An electron in a layer with image forces and an electric field: Temple and Lehmann bounds

In effective atomic units, H = −½ d²/dz² − 0.25/z + 0.02z acts in the 1D continuum region 0 < z < 10, with ψ = 0 on both walls. The 1/z term is the attraction to an image charge. The electric force is 0.02, towards the left wall. Enclose E, the lowest level.

Bounds, including intermediate ones, are rounded outwards (lower ones down, upper ones up). Gaps and percentages come from the printed numbers.

If E < ρ ≤ E₂, the second level, then (H − E)(H − ρ) ≥ 0. That gives Temple's E ≥ ⟨H⟩ − variance/(ρ − ⟨H⟩) whenever ⟨H⟩ < ρ. The term 0.02z is at least 0. Removing the wall at z = 10 lowers every level, to the Coulomb level n = 2, so E₂ ≥ −0.25²/(2·2²) ≥ −0.007813. A share 0.4 of the kinetic energy holds −0.25/z above its level n = 1, −0.03125/0.4. The other 0.6 sees the empty cavity, whose second level exceeds 0.1973, so E₂ ≥ 0.6·0.1973 − 0.03125/0.4 ≥ 0.04025. The tangent 0.25/z ≤ (1/8)/z² + 1/8 turns the empty cavity's Bessel order 1/2 into 0. That function's second positive zero exceeds 5.52, so E₂ ≥ 5.52²/200 − 1/8 ≥ 0.02735. For a higher floor, a polynomial with one node whose local energy Hψ/ψ is proved to exceed 0.221 shows that E₂ does too. Rounding down, take ρ = 0.22.

Put z = 10x and write ψ = f(x). On 0 < x < 1,
  Hf = [−x f″ − (5 − 40x²)f]/(200x).
The measure is dx, and f needs f(0) = 0 and f(1) = 0. The first three basis functions are
  f₁ = x − x²,  Hf₁ = −3/200 + (1/40)x + (1/5)x² − (1/5)x³
  f₂ = x² − x³,  Hf₂ = −1/100 + (1/200)x + (1/40)x² + (1/5)x³ − (1/5)x⁴
  f₃ = x³ − x⁴,  Hf₃ = −(3/100)x + (7/200)x² + (1/40)x³ + (1/5)x⁴ − (1/5)x⁵
i, j | ⟨fᵢ, fⱼ⟩ | ⟨fᵢ, Hfⱼ⟩ | ⟨Hfᵢ, Hfⱼ⟩
1, 1 | 1/30 | 7/2400 | 123/280000
1, 2 | 1/60 | 1/525 | 409/1120000
2, 2 | 1/105 | 121/84000 | 1727/5040000
1, 3 | 1/105 | 107/84000 | 353/1260000
2, 3 | 1/168 | 19/18000 | 2971/10080000
3, 3 | 1/252 | 421/504000 | 1097/3850000

Alone, f₁ has ⟨H⟩ = 7/80 ≈ 0.0875 and variance 0.005522. Subtracting 0.005522/0.1325 ≈ 0.0417 gives E ≥ 0.0458.
The 2×2 secular equation 56000ε² − 17360ε + 809 = 0 has roots 0.057130 and 0.25288 (rounded up), so E ≤ 0.057130. Lehmann's vector, which maximizes the Temple bound, is near
  f = 2f₁ − f₂ = 2x − 3x² + x³,
  Hf = −1/50 + (9/200)x + (3/8)x² − (3/5)x³ + (1/5)x⁴,
with ⟨H⟩ = 461/6400 ≈ 0.0720 and variance 0.003200. Subtracting 0.003200/0.148 ≈ 0.0216 gives E ≥ 0.0504.
The 3×3 secular equation ε³ − 0.807500ε² + 0.158467ε − 0.00622971 ≈ 0 has roots 0.052393, 0.22380 and 0.53132 (rounded up), so E ≤ 0.052393. Lehmann's vector is near
  f = 10f₁ − 15f₂ + 7f₃ = 10x − 25x² + 22x³ − 7x⁴,
  Hf = −(7/200)x + (187/100)x² − (193/40)x³ + (22/5)x⁴ − (7/5)x⁵,
with ⟨H⟩ = 21139/380000 ≈ 0.05563 and variance 5.6794e-4. Subtracting 5.6794e-4/0.16437 ≈ 0.00346 gives E ≥ 0.05217.

More polynomials close the gap, which is given relative to Δ = E₂ − E ≈ 0.169:
functions | Ritz upper | Temple with Ritz's vector | Lehmann lower | gap/Δ | seconds
1 | 0.088 | 0.045 | 0.045 | 0.25 | 0.002
2 | 0.0572 | 0.0416 | 0.0506 | 0.039 | 0.002
3 | 0.05240 | 0.05155 | 0.05220 | 0.0012 | 0.004
4 | 0.05239 | 0.05152 | 0.05226 | 7.7e-4 | 0.004
6 | 0.05234166 | 0.05233940 | 0.05234067 | 5.9e-6 | 0.006
8 | 0.052341599 | 0.052341543 | 0.052341577 | 1.3e-7 | 0.01
11 | 0.0523415974976 | 0.0523415974943 | 0.0523415974965 | 6.5e-12 | 0.02

The lower bound that each floor gives, with three functions:
floor | ρ | Lehmann
free atom | −0.007813 | no bound
shared kinetic energy | 0.04025 | no bound
inverse-square tangent | 0.02735 | no bound
local energy | 0.221 | 0.052215
At ρ = 0.22, raising the lower bound from 0.05220 to 0.0523415974965 closes 71% of the 3-function gap.

Local-energy bounds on the same level as the outer wall moves:
outer wall's z | lower | upper
7 | 0.06452 | 0.06453
9 | 0.05379 | 0.05380
10 | 0.05234 | 0.05235
13 | 0.05146 | 0.05147